The curvature of the energy in N for the spin-1/2 XXZ model on a graph of six sites and six bonds

The bonds ⟨ij⟩ are 1–2, 2–3, 2–4, 2–5, 4–6, 5–6. H = Σ J [SᵢˣSⱼˣ + SᵢʸSⱼʸ + Δ SᵢᶻSⱼᶻ], in the sector whose total Sᶻ is N below its maximum. With E(N) the lowest eigenvalue, is G = E(N + 1) + E(N − 1) − 2E(N) positive?
  (a) N = 3; J = 4; Δ = −2
  (b) N = 3; J = 4 on 1–2, 2–3 and 8 elsewhere; Δ = 4

Bounds are rounded outwards (lower ones down, upper ones up). Percentages come from the rounded numbers as printed.

(a) Take N = 2. Turn sites 2 and 6 by π about z, which reverses the sign of the transverse terms (Marshall). No off-diagonal element is positive, so by Perron–Frobenius some ground state is nonnegative and has every symmetry. Up to the site permutations (1 3) and (4 5), the amplitudes (with their weights) are ψ₁ on ↓↓↑↑↑↑ (2), ψ₂ on ↓↑↓↑↑↑ (1), ψ₃ on ↓↑↑↓↑↑ (4), ψ₄ on ↓↑↑↑↑↓ (2), ψ₅ on ↑↓↑↓↑↑ (2), ψ₆ on ↑↓↑↑↑↓ (1), ψ₇ on ↑↑↑↓↓↑ (1), ψ₈ on ↑↑↑↓↑↓ (2). The weight w counts the configurations that share an amplitude. H is symmetric for the squared norm Σ wψ², and ⟨H⟩ = Σ wψ(Hψ)/Σ wψ². On the amplitudes, H acts as
  (Hψ)₁ = −2ψ₂ − 4ψ₃
  (Hψ)₂ = −4ψ₁ − 4ψ₂
  (Hψ)₃ = −2ψ₁ − 2ψ₄ − 2ψ₅
  (Hψ)₄ = −4ψ₃ − 2ψ₆
  (Hψ)₅ = −4ψ₃ + 4ψ₅ − 2ψ₆ − 2ψ₇
  (Hψ)₆ = −4ψ₄ − 4ψ₅ + 12ψ₆ − 4ψ₈
  (Hψ)₇ = −4ψ₅ + 4ψ₇ − 4ψ₈
  (Hψ)₈ = −2ψ₆ − 2ψ₇ − 4ψ₈
For any positive ψ, the lowest level is a weighted average of the entry-by-entry ratios Hψ/ψ, as the overlap of ψ with that nonnegative ground state shows. So the least ratio is a lower bound (Barta), while ⟨H⟩ is an upper bound. ψ = (20, 36, 13, 11, 9, 8, 10, 16) gives Hψ = (−124, −224, −80, −68, −52, −48, −60, −100), with ratios of about −6.2, −6.22, −6.15, −6.18, −5.78, −6, −6, −6.25. The least gives E(2) ≥ −25/4 = −6.25, and ⟨H⟩ = (−4960 − 8064 − 4160 − 1496 − 936 − 384 − 600 − 3200)/(800 + 1296 + 676 + 242 + 162 + 64 + 100 + 512) = −5950/963 ≤ −6.1786.

Take N = 3. The amplitudes (with their weights) are ψ₁ on ↓↓↓↑↑↑ (1), ψ₂ on ↓↓↑↓↑↑ (4), ψ₃ on ↓↓↑↑↑↓ (2), ψ₄ on ↓↑↓↓↑↑ (2), ψ₅ on ↓↑↓↑↑↓ (1), ψ₆ on ↓↑↑↓↓↑ (2), ψ₇ on ↓↑↑↓↑↓ (4), ψ₈ on ↑↓↑↓↓↑ (1), ψ₉ on ↑↓↑↓↑↓ (2), ψ₁₀ on ↑↑↑↓↓↓ (1). Now
  (Hψ)₁ = −4ψ₁ − 4ψ₄
  (Hψ)₂ = −2ψ₃ − 2ψ₄ − 2ψ₆
  (Hψ)₃ = −4ψ₂ + 8ψ₃ − 2ψ₅ − 4ψ₇
  (Hψ)₄ = −2ψ₁ − 4ψ₂ + 4ψ₄ − 2ψ₅
  (Hψ)₅ = −4ψ₃ − 4ψ₄ + 4ψ₅
  (Hψ)₆ = −4ψ₂ + 8ψ₆ − 4ψ₇ − 2ψ₈
  (Hψ)₇ = −2ψ₃ − 2ψ₆ − 2ψ₉
  (Hψ)₈ = −4ψ₆ + 4ψ₈ − 4ψ₉
  (Hψ)₉ = −4ψ₇ − 2ψ₈ + 4ψ₉ − 2ψ₁₀
  (Hψ)₁₀ = −4ψ₉ − 4ψ₁₀
ψ = (23, 7, 5, 9, 6, 5, 7, 6, 9, 23) gives Hψ = (−128, −38, −28, −50, −32, −28, −38, −32, −50, −128), with ratios of about −5.57, −5.43, −5.6, −5.56, −5.33, −5.6, −5.43, −5.33, −5.56, −5.57. The least gives E(3) ≥ −28/5 = −5.6, and ⟨H⟩ = (−2944 − 1064 − 280 − 900 − 192 − 280 − 1064 − 192 − 900 − 2944)/(529 + 196 + 50 + 162 + 36 + 50 + 196 + 36 + 162 + 529) = −5380/973 ≤ −5.5292.

Take N = 4. The amplitudes (with their weights) are ψ₁ on ↓↓↓↓↑↑ (2), ψ₂ on ↓↓↓↑↑↓ (1), ψ₃ on ↓↓↑↓↓↑ (2), ψ₄ on ↓↓↑↓↑↓ (4), ψ₅ on ↓↑↓↓↓↑ (1), ψ₆ on ↓↑↓↓↑↓ (2), ψ₇ on ↓↑↑↓↓↓ (2), ψ₈ on ↑↓↑↓↓↓ (1). Now
  (Hψ)₁ = −4ψ₁ − 2ψ₂ − 2ψ₅
  (Hψ)₂ = −4ψ₁ + 4ψ₂ − 4ψ₆
  (Hψ)₃ = −4ψ₄ − 2ψ₅
  (Hψ)₄ = −2ψ₃ − 2ψ₆ − 2ψ₇
  (Hψ)₅ = −4ψ₁ − 4ψ₃ + 12ψ₅ − 4ψ₆
  (Hψ)₆ = −2ψ₂ − 4ψ₄ − 2ψ₅ + 4ψ₆
  (Hψ)₇ = −4ψ₄ − 2ψ₈
  (Hψ)₈ = −4ψ₇ − 4ψ₈
ψ = (16, 10, 11, 13, 8, 9, 20, 36) gives Hψ = (−100, −60, −68, −80, −48, −52, −124, −224), with ratios of about −6.25, −6, −6.18, −6.15, −6, −5.78, −6.2, −6.22. The least gives E(4) ≥ −25/4 = −6.25, and ⟨H⟩ = (−3200 − 600 − 1496 − 4160 − 384 − 936 − 4960 − 8064)/(512 + 100 + 242 + 676 + 64 + 162 + 800 + 1296) = −5950/963 ≤ −6.1786.

Hence G ≥ −6.25 − 6.25 − 2·(−5.5292) = −1.4416 and G ≤ −6.1786 − 6.1786 − 2·(−5.6) = −1.1572, a range of 22% of the uncertified numerical value −1.300. So G < 0, and N = 3 minimizes E − μN at no chemical potential μ.

(b) Take N = 2. Up to the site permutations (1 3) and (4 5), the amplitudes (with their weights) are ψ₁ on ↓↓↑↑↑↑ (2), ψ₂ on ↓↑↓↑↑↑ (1), ψ₃ on ↓↑↑↓↑↑ (4), ψ₄ on ↓↑↑↑↑↓ (2), ψ₅ on ↑↓↑↓↑↑ (2), ψ₆ on ↑↓↑↑↑↓ (1), ψ₇ on ↑↑↑↓↓↑ (1), ψ₈ on ↑↑↑↓↑↓ (2). Now
  (Hψ)₁ = −2ψ₂ − 8ψ₃
  (Hψ)₂ = −4ψ₁ + 24ψ₂
  (Hψ)₃ = −4ψ₁ − 4ψ₄ − 2ψ₅
  (Hψ)₄ = −8ψ₃ − 2ψ₆
  (Hψ)₅ = −4ψ₃ − 8ψ₅ − 4ψ₆ − 4ψ₇
  (Hψ)₆ = −4ψ₄ − 8ψ₅ − 40ψ₆ − 8ψ₈
  (Hψ)₇ = −8ψ₅ − 24ψ₇ − 8ψ₈
  (Hψ)₈ = −4ψ₆ − 4ψ₇ + 8ψ₈
ψ = (1, 1, 1, 2, 5, 37, 4, 4) gives Hψ = (−10, 20, −22, −82, −208, −1560, −168, −132), with ratios of about −10, 20, −22, −41, −41.6, −42.16, −42, −33. The least gives E(2) ≥ −1560/37 ≥ −42.1622, and ⟨H⟩ = (−20 + 20 − 88 − 328 − 2080 − 57720 − 672 − 1056)/(2 + 1 + 4 + 8 + 50 + 1369 + 16 + 32) ≤ −41.7975.

Take N = 3. The amplitudes (with their weights) are ψ₁ on ↓↓↓↑↑↑ (1), ψ₂ on ↓↓↑↓↑↑ (4), ψ₃ on ↓↓↑↑↑↓ (2), ψ₄ on ↓↑↓↓↑↑ (2), ψ₅ on ↓↑↓↑↑↓ (1), ψ₆ on ↓↑↑↓↓↑ (2), ψ₇ on ↓↑↑↓↑↓ (4), ψ₈ on ↑↓↑↓↓↑ (1), ψ₉ on ↑↓↑↓↑↓ (2), ψ₁₀ on ↑↑↑↓↓↓ (1). Now
  (Hψ)₁ = 8ψ₁ − 8ψ₄
  (Hψ)₂ = −4ψ₃ − 2ψ₄ − 4ψ₆
  (Hψ)₃ = −8ψ₂ − 32ψ₃ − 2ψ₅ − 8ψ₇
  (Hψ)₄ = −4ψ₁ − 4ψ₂ − 8ψ₄ − 4ψ₅
  (Hψ)₅ = −4ψ₃ − 8ψ₄ − 8ψ₅
  (Hψ)₆ = −8ψ₂ − 32ψ₆ − 8ψ₇ − 2ψ₈
  (Hψ)₇ = −4ψ₃ − 4ψ₆ − 2ψ₉
  (Hψ)₈ = −4ψ₆ − 8ψ₈ − 8ψ₉
  (Hψ)₉ = −4ψ₇ − 4ψ₈ − 8ψ₉ − 4ψ₁₀
  (Hψ)₁₀ = −8ψ₉ + 8ψ₁₀
ψ = (1, 5, 22, 2, 4, 22, 5, 4, 2, 1) gives Hψ = (−8, −180, −792, −56, −136, −792, −180, −136, −56, −8), with ratios −8, −36, −36, −28, −34, −36, −36, −34, −28, −8. The least gives E(3) ≥ −36, and ⟨H⟩ = (−8 − 3600 − 34848 − 224 − 544 − 34848 − 3600 − 544 − 224 − 8)/(1 + 100 + 968 + 8 + 16 + 968 + 100 + 16 + 8 + 1) ≤ −35.8865.

Take N = 4. The amplitudes (with their weights) are ψ₁ on ↓↓↓↓↑↑ (2), ψ₂ on ↓↓↓↑↑↓ (1), ψ₃ on ↓↓↑↓↓↑ (2), ψ₄ on ↓↓↑↓↑↓ (4), ψ₅ on ↓↑↓↓↓↑ (1), ψ₆ on ↓↑↓↓↑↓ (2), ψ₇ on ↓↑↑↓↓↓ (2), ψ₈ on ↑↓↑↓↓↓ (1). Now
  (Hψ)₁ = 8ψ₁ − 4ψ₂ − 4ψ₅
  (Hψ)₂ = −8ψ₁ − 24ψ₂ − 8ψ₆
  (Hψ)₃ = −8ψ₄ − 2ψ₅
  (Hψ)₄ = −4ψ₃ − 2ψ₆ − 4ψ₇
  (Hψ)₅ = −8ψ₁ − 4ψ₃ − 40ψ₅ − 8ψ₆
  (Hψ)₆ = −4ψ₂ − 4ψ₄ − 4ψ₅ − 8ψ₆
  (Hψ)₇ = −8ψ₄ − 2ψ₈
  (Hψ)₈ = −4ψ₇ + 24ψ₈
ψ = (4, 4, 2, 1, 37, 5, 1, 1) gives Hψ = (−132, −168, −82, −22, −1560, −208, −10, 20), with ratios of about −33, −42, −41, −22, −42.16, −41.6, −10, 20. The least gives E(4) ≥ −1560/37 ≥ −42.1622, and ⟨H⟩ = (−1056 − 672 − 328 − 88 − 57720 − 2080 − 20 + 20)/(32 + 16 + 8 + 4 + 1369 + 50 + 2 + 1) ≤ −41.7975.

Hence G ≥ −42.1622 − 42.1622 − 2·(−35.8865) = −12.5514 and G ≤ −41.7975 − 41.7975 − 2·(−36) = −11.595, a range of 7.9% of the numerical value −12.031. So G < 0, and N = 3 minimizes E − μN at no chemical potential μ.